Exactly solvable pieces for the spin-1/2 Heisenberg model on the pendant-spin simple cubic lattice, J = (1, 1/3)

Spins 1/2 sit on the infinite simple cubic lattice with one extra site hanging from every site. Its 3D cell has two sites (A, B), and A(1,0,0) is A shifted by (1,0,0) cells. Each cell's four bonds form two symmetry classes:
class 1, J₁ = 1: A–A(1,0,0), A–A(0,1,0), A–A(0,0,1) (making a connected net)
class 2, J₂ = 1/3: A–B (to the pendant sites, making dimers)
H = Σ J Sᵢ·Sⱼ counts each bond once, with ħ = 1. Bound the ground-state energy per site, e.

Decimal bounds are rounded outwards (lower ones down, upper ones up). Gaps and percentages come from the printed numbers.

Let cₖ be the mean of ⟨S·S⟩ over class k. The classes have 3/2 and 1/2 bonds per site, so e = (3/2)c₁ + (1/6)c₂. An operator inequality on a small piece, averaged over its symmetry copies, constrains c₁ and c₂ in any state. Minimizing e under such constraints gives a lower bound. A piece's sites are numbered as listed, and a sum of spins shares its letter with its quantum number.

Single bonds allow −3/4 ≤ c₁, c₂ ≤ 1/4, so e ≥ −5/4, with the optimum c = (−3/4, −3/4).

Stars.
(a) On the six-arm star {A, A(1,0,0), A(−1,0,0), A(0,1,0), A(0,−1,0), A(0,0,1), A(0,0,−1)}, K = S₂+…+S₇ and T = S₁+K give S₁·K = (1/2)T(T+1) − (1/2)K(K+1) − 3/8, with minimum −2 at (K, T) = (3, 5/2) (next −3/2 at (2, 3/2), then −1 at (1, 1/2)). Its six bonds of class 1 give 6c₁ ≥ −2, which the last optimum's −9/2 violates.
(b) On the seven-arm star {A, B, A(1,0,0), A(−1,0,0), A(0,1,0), A(0,−1,0), A(0,0,1), A(0,0,−1)}, K = S₂+…+S₈ and T = S₁+K give S₁·K = (1/2)T(T+1) − (1/2)K(K+1) − 3/8, with minimum −9/4 at (K, T) = (7/2, 3) (next −7/4 at (5/2, 2), then −5/4 at (3/2, 1)). Its bonds 1–3, 1–4, 1–5, 1–6, 1–7, 1–8 (class 1) and 1–2 (class 2) give 6c₁ + c₂ ≥ −9/4, which the last optimum's −21/4 violates.
By (a) and (b), e = (1/12)(6c₁) + (1/6)(6c₁ + c₂) ≥ −1/6 − 3/8 = −13/24, now at c = (−1/3, −1/4).

Complete multipartite pieces.
(c) On the square {A, A(1,1,0), A(1,0,0), A(0,1,0)} (opposite corners first), K = S₁+S₂, L = S₃+S₄ and T = K+L give K·L = (1/2)T(T+1) − (1/2)L(L+1) − (1/2)K(K+1), with minimum −2 at (K, L, T) = (1, 1, 0) (next −1 at (1, 1, 1)). Its four bonds of class 1 give 4c₁ ≥ −2, which the last optimum's −4/3 satisfies.
They gain nothing, as c = (−1/3, −1/4) still satisfies the one inequality kept for these pieces.

Trial states give upper bounds.
Put B down and A up, reversing with each step along the first, second or third axis. Then 3 of 3 and 1 of 1 bonds are antiparallel, so c = (−1/4, −1/4) and e ≤ −5/12 < −0.4166.
On each antiparallel bond, with i up and j down, now apply exp(−2iθ SˣᵢSʸⱼ), and write s = sin θ, u = cos θ. These gates commute, and a partner of spin S shortens a site's mean spin by u^(2S). Summing 2S over a site's partners gives m = 7 (A) and 1 (B). With g = uᵐ⁻¹, a gated bond's ⟨S·S⟩ is multiplied by gᵢgⱼ + s(gᵢ + gⱼ):
  c₁ = −(1/4)u¹² − (1/2)su⁶
  c₂ = −(1/4)u⁶ − (1/4)s − (1/4)su⁶
At s = 0.16, c ≈ (−0.2880, −0.3083) and e ≤ −0.4833.

Each row keeps the pieces above it, except in the last column. Gaps run from the exact fractions above to the −0.4833 of the gated state, relative to its magnitude.
pieces added | inequalities kept for these pieces (the strongest for each left side) | e ≥ | gap | e ≥ from these and single bonds
single bonds | 4 | −1.2500 | 159% | −1.2500
stars | 5 | −0.5417 | 12% | −0.5417
complete multipartite pieces | 1 | −0.5417 | 12% | −0.8750
The last column also rests on:
  for complete multipartite pieces, e = (1/6)c₂ + (3/8)(4c₁) ≥ −1/8 − 3/4 = −7/8
Of the inequalities kept in all rows together, three aren't printed above, as no bound in the table needs them.

So −0.5417 ≤ e ≤ −0.4833. The gated state leaves slack 0.2720 in (a) and 0.2137 in (b). Multiplied by 1/12 and 1/6, that is 39% and 61% of the gap of 0.0584. With e ≤ −0.4833, the inequalities above force −0.334 ≤ c₁ ≤ −0.238; c₂ ≤ 0.101.

Varying J₂ alone needs no new inequality. The bound is then a broken line:
J₂ | optimal c | e ≥
0 to 1/2 | (−1/3, −1/4) | −1/2 − (1/8)J₂
1/2 to 2 | (−1/4, −3/4) | −3/8 − (3/8)J₂